Counting the levels of a power-law potential

In the continuum in three dimensions, H = −∇² + V(r) (ħ = 1, mass ½), with V(r) = r^(1/8). For E = 1.57, 1.52 and 1.45, limit the number N(ℓ) of levels below E with angular momentum ℓ, and the total Σ(2ℓ + 1)N(ℓ).

Limits and their constants are rounded outwards to the digits shown (lower ones down, upper ones up), before being turned into whole counts. The tables' limits and the percentages come from the printed numbers.

In t = ln r, N(ℓ) counts the levels of −d²/dt² − q below −λ², where λ = ℓ + ½ and q = r²(E − V). At E = 1.57, q = 1.57r² − r^(17/8), which peaks at r ≈ 23 and vanishes at 36.9. As q ≤ 47.71 ≤ 7.5², only ℓ ≤ 6 can count (Hardy). Each nodal interval needs its own share of ∫q₊^p dt, where q₊ = max(q, 0) (Bargmann for p = 1, otherwise Glaser–Martin–Grosse–Thirring):
∫q₊ dt ≈ 62.924, times 1/2, gives N ≤ 31.47/λ
∫q₊² dt ≈ 2039.7, times 3/16, gives N ≤ 382.5/λ³
∫q₊⁴ dt ≈ 3215600, times 945/8192, gives N ≤ 371000/λ⁷
∫√q₊ dt ≈ 13.855, times 2/π, gives N ≤ 8.83, as V is monotonic (Calogero–Cohn)
Solvable wells in t, with y ∝ r^b, give both limits. Morse's c + A(2y − y²) has ⌈(√A − √(λ² − c))/|b| − ½⌉ levels. Pöschl and Teller's c + Ay/(1 + y)² has ⌈(√(A + b²/4) − 2√(λ² − c))/b − ½⌉ levels. A negative count means none. Interval arithmetic proves:
(a) Aimed at ℓ = 0, y = (r/23)^(3/2) allows q ≥ −0.52 + 47(2y − y²), so N ≥ ⌈4.070 − 2√(λ² + 0.52)/3⌉.
(b) Aimed at ℓ = 4, y = (r/20)⁴ allows q ≤ 14.39 + 168y/(1 + y)², so N ≤ ⌈2.779 − √(λ² − 14.39)/2⌉ for λ² > 14.39.
(c) Aimed at ℓ = 0, y = r/21 allows q ≤ 49(2y − y²), so N ≤ ⌈6.500 − λ⌉.
The table has the three integral limits that depend on λ, which are to be rounded down, and the lettered ones, which are to be rounded up. Then come the range that all the limits prove, Calogero and Cohn's included, and the true N from a validated node count.
ℓ | p=1 | p=2 | p=4 | (a) | (b) | (c) | proved | N
0 | 62.94 | 3060 | 47500000 | 3.48 | none | 6.00 | 4–6 | 4
1 | 20.98 | 114 | 21800 | 2.96 | none | 5.00 | 3–5 | 4
2 | 12.6 | 24.5 | 608 | 2.33 | none | 4.00 | 3–4 | 3
3 | 8.992 | 8.93 | 57.7 | 1.68 | none | 3.00 | 2–3 | 2
4 | 6.994 | 4.20 | 9.93 | 1.03 | 1.57 | 2.00 | 2 | 2
5 | 5.73 | 2.30 | 2.44 | 0.37 | 0.79 | 1.00 | 1 | 1
6 | 4.85 | 1.40 | 0.76 | −0.29 | 0.14 | 0.00 | 0 | 0
The total, 74, is bracketed by 4 + 9 + 15 + 14 + 18 + 11 = 71 and 6 + 15 + 20 + 21 + 18 + 11 = 91. For ℓ ≤ 6, Bargmann alone allows 399, and all the integrals 186. Numerically, as λ rises from ½, N drops at λ ≈ 1.57, 3.16, 4.69 and 6.18. These have Σλ ≈ 15.60 and Σλ³ ≈ 374.6, which are 50% and 98% of their Lieb–Thirring limits, 31.47 and 382.5.

At E = 1.52, q = 1.52r² − r^(17/8), which peaks at r ≈ 18 and vanishes at 28.5. As q ≤ 27.52 ≤ 5.5², only ℓ ≤ 4 can count. The integrals are about 36.296, 678.67, 356000 and 10.523, so N ≤ 18.15/λ, 127.3/λ³, 41070/λ⁷ and 6.70.
(a) Aimed at ℓ = 0, y = (r/17)^(3/2) allows q ≥ −0.52 + 27(2y − y²), so N ≥ ⌈2.964 − 2√(λ² + 0.52)/3⌉.
(b) Aimed at ℓ = 3, y = (r/16)³ allows q ≤ 5.71 + 92y/(1 + y)², so N ≤ ⌈2.737 − 2√(λ² − 5.71)/3⌉ for λ² > 5.71.
(c) Aimed at ℓ = 0, y = r/18 allows q ≤ 28(2y − y²), so N ≤ ⌈4.792 − λ⌉.
ℓ | p=1 | p=2 | p=4 | (a) | (b) | (c) | proved | N
0 | 36.3 | 1020 | 5260000 | 2.37 | none | 4.30 | 3–5 | 3
1 | 12.1 | 37.8 | 2410 | 1.85 | none | 3.30 | 2–4 | 2
2 | 7.26 | 8.15 | 67.3 | 1.22 | 2.25 | 2.30 | 2–3 | 2
3 | 5.19 | 2.97 | 6.39 | 0.58 | 1.04 | 1.30 | 1–2 | 1
4 | 4.04 | 1.40 | 1.10 | −0.08 | 0.20 | 0.30 | 0–1 | 1
The total, 35, is bracketed by 3 + 6 + 10 + 7 = 26 and 5 + 12 + 15 + 14 + 9 = 55.

At E = 1.45, q = 1.45r² − r^(17/8), which peaks at r ≈ 12 and vanishes at 19.5. As q ≤ 12.35 ≤ 4.5², only ℓ ≤ 3 can count. The integrals are about 16.285, 136.61, 14424.6 and 7.0482, so N ≤ 8.143/λ, 25.62/λ³, 1664/λ⁷ and 4.49.
(a) Aimed at ℓ = 0, y = (r/12)^(3/2) allows q ≥ −0.15 + 12(2y − y²), so N ≥ ⌈1.809 − 2√(λ² + 0.15)/3⌉.
(b) Aimed at ℓ = 2, y = (r/11)⁴ allows q ≤ 4.52 + 35.6y/(1 + y)², so N ≤ ⌈1.074 − √(λ² − 4.52)/2⌉ for λ² > 4.52.
(c) Aimed at ℓ = 0, y = (r/9)^(5/2) allows q ≤ 0.21 + 64y/(1 + y)², so N ≤ ⌈2.739 − 4√(λ² − 0.21)/5⌉.
ℓ | p=1 | p=2 | p=4 | (a) | (b) | (c) | proved | N
0 | 16.3 | 205 | 213000 | 1.38 | none | 2.58 | 2–3 | 2
1 | 5.43 | 7.60 | 97.4 | 0.77 | none | 1.60 | 1–2 | 1
2 | 3.26 | 1.64 | 2.73 | 0.12 | 0.42 | 0.78 | 1 | 1
3 | 2.33 | 0.60 | 0.26 | −0.54 | −0.31 | −0.03 | 0 | 0
The total, 10, is bracketed by 2 + 3 + 5 = 10 and 3 + 6 + 5 = 14.